Casimir bounds for Mn₈ as an 8-site fragment of the triangular lattice

Sites 1, 3, 4, 5, 7, 8 are Mn²⁺ (s = 5/2); sites 2, 6 are Mn³⁺ (s = 2). H = Σ J Sᵢ·Sⱼ over 13 bonds (model values, cm⁻¹):
J = 6 on 4–5, 5–7
J = 4 on 1–2, 1–4, 3–5, 6–8, 7–8
J = −2 on 2–3, 2–4, 2–5, 3–6, 5–6, 6–7
Bound E₀, the lowest of its 1,166,400 energies, by splitting H into solvable pieces.

Bounds, including those in the coupled state's steps, are rounded outwards (lower ones down, upper ones up). Gaps, the slack and its shares come from the printed numbers.

If H is a sum of pieces, E₀ is at least the sum of their lowest eigenvalues. S(A) sums the spins on the sites A, so S(A)² = Σ s(s+1) + 2Σ Sᵢ·Sⱼ. Two such spins of sizes a and b, coupled to c (written a ⊗ b → c), have S(A)·S(B) = [c(c+1) − a(a+1) − b(b+1)]/2. Images are under (1 8)(2 6)(4 7).

Minimizing each bond, E₀ ≥ −2×4×2×(5/2 + 1) − 3×4×(5/2)×(5/2 + 1) − 6×2×2×(5/2) − 2×6×(5/2)×(5/2 + 1) = −326. That would need S₅·S(3,4,7) = −3×8.75 = −26.25, below its minimum −21.25.

A star is a site with some of its neighbours. A linear program shares the couplings among stars:
  4 S₅·S(3,4,7) ≥ −4×(5/2)×(15/2 + 1) = −85
  4 S₁·S(2,4) ≥ −4×(5/2)×(9/2 + 1) = −55; likewise S₈·S(6,7)
  2 S₅·S(4,7) ≥ −2×(5/2)×(5 + 1) = −30
  −2 S₂·S₃ ≥ −2×2×(5/2) = −10; likewise S₃·S₆
  −2 S₂·S₄ ≥ −2×2×(5/2) = −10; likewise S₆·S₇
  −2 S₂·S₅ ≥ −2×2×(5/2) = −10; likewise S₅·S₆
Pairs in several pieces get their full J: 4 + 2 = 6 on 4–5 (and pairs equivalent by symmetry). So E₀ ≥ −85 − 2×55 − 30 − 2×10 − 2×10 − 2×10 = −285. Triangles such as S(1,2,4)² gain nothing. Bicliques such as S(1,5)·S(2,4) gain nothing.

S(A)², S(B)² and S(A)·S(B) commute, so mixed pieces are solvable too, bonded or not:
  −(33/20) S(2,6)·S(4,5,7) + (11/10) S(4,5,7)² is least at 4 ⊗ 5/2 → 13/2: −(33/20)×10 + (11/10)×(35/4) = −55/8
  −(7/20) S₂·S(3,4,5) + (1/10) S(3,4,5)² is least at 2 ⊗ 7/2 → 11/2: −(7/20)×7 + (1/10)×(63/4) = −7/8 [2 images]
  (18/5) S₅·S(3,4,7) + (23/40) S(3,4,7)² is least at 5/2 ⊗ 15/2 → 5: (18/5)×(−85/4) + (23/40)×(255/4) = −1275/32
  4 S₁·S(2,4) + (33/40) S(2,4)² is least at 5/2 ⊗ 9/2 → 2: 4×(−55/4) + (33/40)×(99/4) = −5533/160 [2 images]
  −(3/10) S₃·S(2,6) ≥ −(3/10)×(5/2)×4 = −3
  −(27/20) S₃·S(2,7) + (3/8) S(2,7)² is least at 5/2 ⊗ 9/2 → 7: −(27/20)×(45/4) + (3/8)×(99/4) = −189/32 [2 images]
  −(33/20) S₄·S(2,7) + (9/20) S(2,7)² is least at 5/2 ⊗ 9/2 → 7: −(33/20)×(45/4) + (9/20)×(99/4) = −297/40 [2 images]
  −(1/20) S₄·S₇ ≥ −(1/20)×(5/2)×(5/2) = −5/16
Pairs in several pieces get their full J: −3/10 − 7/20 − 27/20 = −2 on 2–3; 33/20 − 7/20 − 2×33/20 = −2 on 2–4; −7/20 − 33/20 = −2 on 2–5; 9/10 + 3/4 − 33/20 = 0 on 2–7; 23/20 + 1/5 − 27/20 = 0 on 3–4; 18/5 + 2×1/5 = 4 on 3–5; 18/5 + 11/5 + 1/5 = 6 on 4–5; 11/5 + 23/20 − 1/20 − 2×33/20 = 0 on 4–7 (and pairs equivalent by symmetry). Subtract the squares' s(s+1) terms, (33/10)×6 + (357/40)×(35/4) = 15663/160. So E₀ ≥ −55/8 − 2×7/8 − 1275/32 − 2×5533/160 − 3 − 2×189/32 − 2×297/40 − 5/16 − 15663/160 = −491/2.

Any state's mean energy bounds E₀ from above. A collinear state with 2, 3, 4, 6, 7 down frustrates 2–5, 5–6 and gives −2×37.5 − 3×25 − 2×20 − 4×10 + 2×10 = −210. In a coupled state Sᵢ acts as gᵢS(A) (projection theorem), with g = 1 at first. Joining A to B adds the energy K times the product S(A)·S(B), where K = Σ J gᵢgⱼ over the bonds between them:
  Align S(3,4,7) to 15/2: g = 1/3.
  S(3,4,7) with S₅, 15/2 ⊗ 5/2 → 5: product (30 − 63.75 − 8.75)/2 = −21.25, K = 4×(1/3) + 2×6×(1/3) = 16/3, energy −340/3; g scales by (63.75 − 21.25)/30 = 17/12 and −5/12.
  S₂ with S(3,4,5,7), 2 ⊗ 5 → 7: product (56 − 6 − 30)/2 = 10, K = −2×2×(17/36) − 2×(−5/12) = −19/18, energy −95/9; g scales by (6 + 10)/56 = 2/7 and 5/7.
  S₁ with S(2,3,4,5,7), 5/2 ⊗ 7 → 9/2: product (24.75 − 8.75 − 56)/2 = −20, K = 4×(2/7) + 4×(85/252) = 157/63, energy −3140/63; g scales by (8.75 − 20)/24.75 = −5/11 and 16/11.
  S(1…5,7) with S₆, 9/2 ⊗ 2 → 13/2: product (48.75 − 24.75 − 6)/2 = 9, K = −2×2×(340/693) − 2×(−100/231) = −760/693, energy −760/77; g scales by (24.75 + 9)/48.75 = 9/13 and 4/13.
  S(1…7) with S₈, 13/2 ⊗ 5/2 → 4: product (20 − 48.75 − 8.75)/2 = −18.75, K = 4×(4/13) + 4×(340/1001) = 2592/1001, energy < −48.55.
So E₀ ≤ −340/3 − 95/9 − 3140/63 − 760/77 − 48.55 < −232.15, with S = 4.

method | certified E₀ | relative gap to −238.62
13 bonds | ≥ −326.00 | 37%
+ 62 stars | ≥ −285.00 | 19%
+ 6 triangles | ≥ −285.00 | 19%
+ 5 bicliques | ≥ −285.00 | 19%
12 pieces as above | ≥ −245.50 | 2.9%
best mixed pieces found (0.2 s) | ≥ −245.01 | 2.7%
SDP, ⟨O†O⟩ ≥ 0 for O linear in the spins (16 moments, <0.1 s) | ≥ −296.95 | 24%
SDP, O quadratic (230 moments, <0.1 s) | ≥ −239.16 | 0.23%
collinear | ≤ −210.00 | 12%
coupled | ≤ −232.15 | 2.7%
matrix-product state (80 multiplets kept, S = 4, 1 s) | ≤ −238.62 | 0

Uncertified ⟨Sᵢ·Sⱼ⟩, averaged over images, in the matrix-product state (coupled state in brackets): −6.18 (−5.74) on 1–2, −7.08 (−6.56) on 1–4, 4.53 (4.57) on 2–3, 4.69 (4.57) on 2–4, −4.02 (−4.03) on 2–5, −6.89 (−7.08) on 3–5, −7.02 (−7.08) on 4–5. The last split's slack, −238.62 + 245.5 = 6.88, divides among its pieces by how far their means in that state (from unrounded correlations) exceed their minima:
piece | mean | minimum | share with images
4 S₁·S(2,4) + 0.825 S(2,4)² | −33.14 | −5533/160 | 42%
−1.65 S(2,6)·S(4,5,7) + 1.1 S(4,5,7)² | −5.13 | −6.875 | 25%
−1.65 S₄·S(2,7) + 0.45 S(2,7)² | −6.88 | −7.425 | 16%
−1.35 S₃·S(2,7) + 0.375 S(2,7)² | −5.64 | −189/32 | 8%
−0.3 S₃·S(2,6) | −2.72 | −3 | 4%
−0.35 S₂·S(3,4,5) + 0.1 S(3,4,5)² | −0.77 | −0.875 | 3%
3.6 S₅·S(3,4,7) + 0.575 S(3,4,7)² | −39.73 | −1275/32 | 2%
−0.05 S₄·S₇ | −0.287 | −0.3125 | <0.5%